Slowest relaxation of a stirred mixture of 4 species

N particles react by
A + B ⇌ A + C, k = 2 forward, 2 back
A + D ⇌ 2B, k = 2 forward, 6 back
A + D ⇌ 2C, k = 1 forward, 3 back
2B ⇌ B + C, k = 1 forward, 1 back
B + C ⇌ 2C, k = 1 forward, 1 back
B + D ⇌ C + D, k = 2 forward, 2 back
at rates k·nn′/N, or k·n(n − 1)/N for like reactants. Bound the master equation's least nonzero decay rate Δ, over all compositions, as N → ∞.

All bounds are rounded outwards (lower ones down, upper ones up). The percentage width comes from the printed bounds.

Write dp/dt = −Hp/N. Detailed balance holds at A:B:C:D = 1:1:1:3, so H is similar to a sum of positive terms hᵢⱼ, one for each pair of particles. It conserves n(B) + n(C) + 2n(D). Two particles: H = [[2,−2], [−2,2]] on AB,AC; H = [[3,−12,0,−6], [−2,14,−1,0], [0,−2,2,−2], [−1,0,−1,8]] on AD,BB,BC,CC; H = [[2,−2], [−2,2]] on BD,CD; and H = 0 on any other pair. So a pair term has norm at most 16.12.

Upper bounds. The fractions obey a′ = −3ad + 6b² + 3c², b′ = −2ab + 2ac + 4ad − 13b² − 2bd + c² + 2cd, c′ = 2ab − 2ac + 2ad + b² + 2bd − 7c² − 2cd, d′ = −3ad + 6b² + 3c². Near an equilibrium, linear observables are eigenfunctions up to an error of order 1/√N, so each nonzero eigenvalue x of the linearized dynamics is at least Δ. Among the species present, its matrix is minus the Jacobian. For absent species it is instead minus the rate matrix of one such particle in that background, which counts as lost when a reaction leaves two of them. A search for equilibria with low x gave these examples. By composition A:B:C:D,
1:0:0:0 has [[0,0,0,0], [0,2,−2,0], [0,−2,2,0], [0,0,0,3]], x²(x − 3)(x − 4) = 0, so Δ ≤ 3.
0:0:0:1 has [[3,0,0,0], [0,2,−2,0], [0,−2,2,0], [0,0,0,0]], x²(x − 3)(x − 4) = 0, so Δ ≤ 3.
1:6:6:108 has [[324,−72,−36,3], [−432,374,−230,−4], [−216,−230,302,−2], [324,−72,−36,3]]/121, x²(14641x² − 121363x + 241860) = 0, so Δ ≤ 3.334.
1:1:1:3 has [[9,−12,−6,3], [−12,34,−10,−4], [−6,−10,22,−2], [9,−12,−6,3]]/6, x²(3x² − 34x + 90) = 0, so Δ ≤ (17 − √19)/3 ≤ 4.214.
1:2:2:12 has [[36,−24,−12,3], [−48,78,−30,−4], [−24,−30,54,−2], [36,−24,−12,3]]/17, x²(289x² − 2907x + 6900) = 0, so Δ ≤ 3.838.

Lower bounds. H² sums products of pair terms that coincide (≥ 0), share one particle (T) or are disjoint (R ≥ 0). If T + tR ≥ κH for n particles and some fixed t, averaging over the n-subsets of N particles gives T + tR(n − 3)/(N − 3) ≥ κH(N − 2)/(n − 2). For large N the left side is at most H², so Δ ≥ κ/(n − 2). For n = 3, κ is the least generalized eigenvalue away from the zero mode. On the classes of connected states on which H acts, leaving out repeated spectra:
AAB,AAC: H = [[4,−4], [−4,4]], T = [[16,−16], [−16,16]], κ = 4
AAD,ABB,ABC,ACC: H = [[6,−12,0,−6], [−4,18,−3,0], [0,−6,6,−6], [−2,0,−3,12]], T = [[18,−84,36,−42], [−28,152,−48,28], [24,−96,48,−72], [−14,28,−36,86]], 7κ³ − 117κ² + 432κ + 64 = 0, κ = −0.1426
ABD,ACD,BBB,BBC,BCC,CCC: H = [[7,−4,−36,0,−6,0], [−4,7,0,−12,0,−18], [−2,0,42,−2,0,0], [0,−2,−6,18,−4,0], [−1,0,0,−4,12,−6], [0,−1,0,0,−2,24]], T = [[88,−40,−1152,108,−48,108], [−40,52,216,−96,72,−360], [−64,12,1182,−88,6,0], [18,−16,−264,138,−68,18], [−8,12,18,−68,90,−156], [6,−20,0,6,−52,390]], κ = 2.465
That proves nothing.
For n = 4, t = 1, κ is the least generalized eigenvalue away from the zero mode. On the classes of connected states on which H acts, leaving out repeated spectra:
AAAB,AAAC: H = [[6,−6], [−6,6]], T + R = [[48,−48], [−48,48]], κ = 8
AAAD,AABB,AABC,AACC: H = [[9,−12,0,−6], [−6,22,−5,0], [0,−10,10,−10], [−3,0,−5,16]], T + R = [[54,−168,72,−84], [−84,352,−128,72], [72,−256,160,−208], [−42,72,−104,220]], 45κ³ − 1470κ² + 12128κ − 15872 = 0, κ = 1.6059
AABD,AACD,ABBB,ABBC,ABCC,ACCC: H = [[12,−6,−36,0,−6,0], [−6,12,0,−12,0,−18], [−4,0,48,−4,0,0], [0,−4,−12,24,−8,0], [−2,0,0,−8,18,−12], [0,−2,0,0,−4,30]], T + R = [[234,−120,−1548,228,−114,180], [−120,162,360,−228,168,−558], [−172,40,1806,−248,42,0], [76,−76,−744,474,−268,126], [−38,56,126,−268,336,−492], [20,−62,0,42,−164,744]], κ = 5.3386
the 9 states connected to AADD: κ = 3.0789
So Δ ≥ 0.802.

Lower bounds on Δ as n grows. Knabe's version uses only the n-particle gap ε and the pair term's norm, and the other columns are κ/(n − 2):
n | largest matrix | gap ε of H ≥ | Knabe (ε − 16.12)/(n − 2) | t = 0 | t = 1 | t = 100 | seconds
3 | 6 | 5.716 | none | fails (≈ −0.14) | fails (≈ −0.14) | fails (≈ −0.14) | 0.03
4 | 9 | 8.907 | none | 0.413 | 0.802 | 2.58 | 0.06
5 | 12 | 11.95 | none | 0.757 | 1.27 | 2.65 | 0.08
7 | 20 | 17.92 | 9/25 | 1.17 | 1.77 | 2.72 | 0.1
10 | 36 | 26.8 | 1.335 | 1.53 | 2.12 | 2.77 | 0.2
15 | 72 | 41.63 | 1.96 | 1.86 | 2.39 | 2.82 | 0.4
25 | 182 | 71.4 | 2.40 | 2.18 | 2.61 | 2.88 | 2

So 2.88 ≤ Δ ≤ 3, a width of 4.0% of the upper bound. A worst state (uncertified) at n = 25, t = 100 has mean composition 95:<1:1:4%, against 100:0:0:0% for the nearest tied best equilibrium above.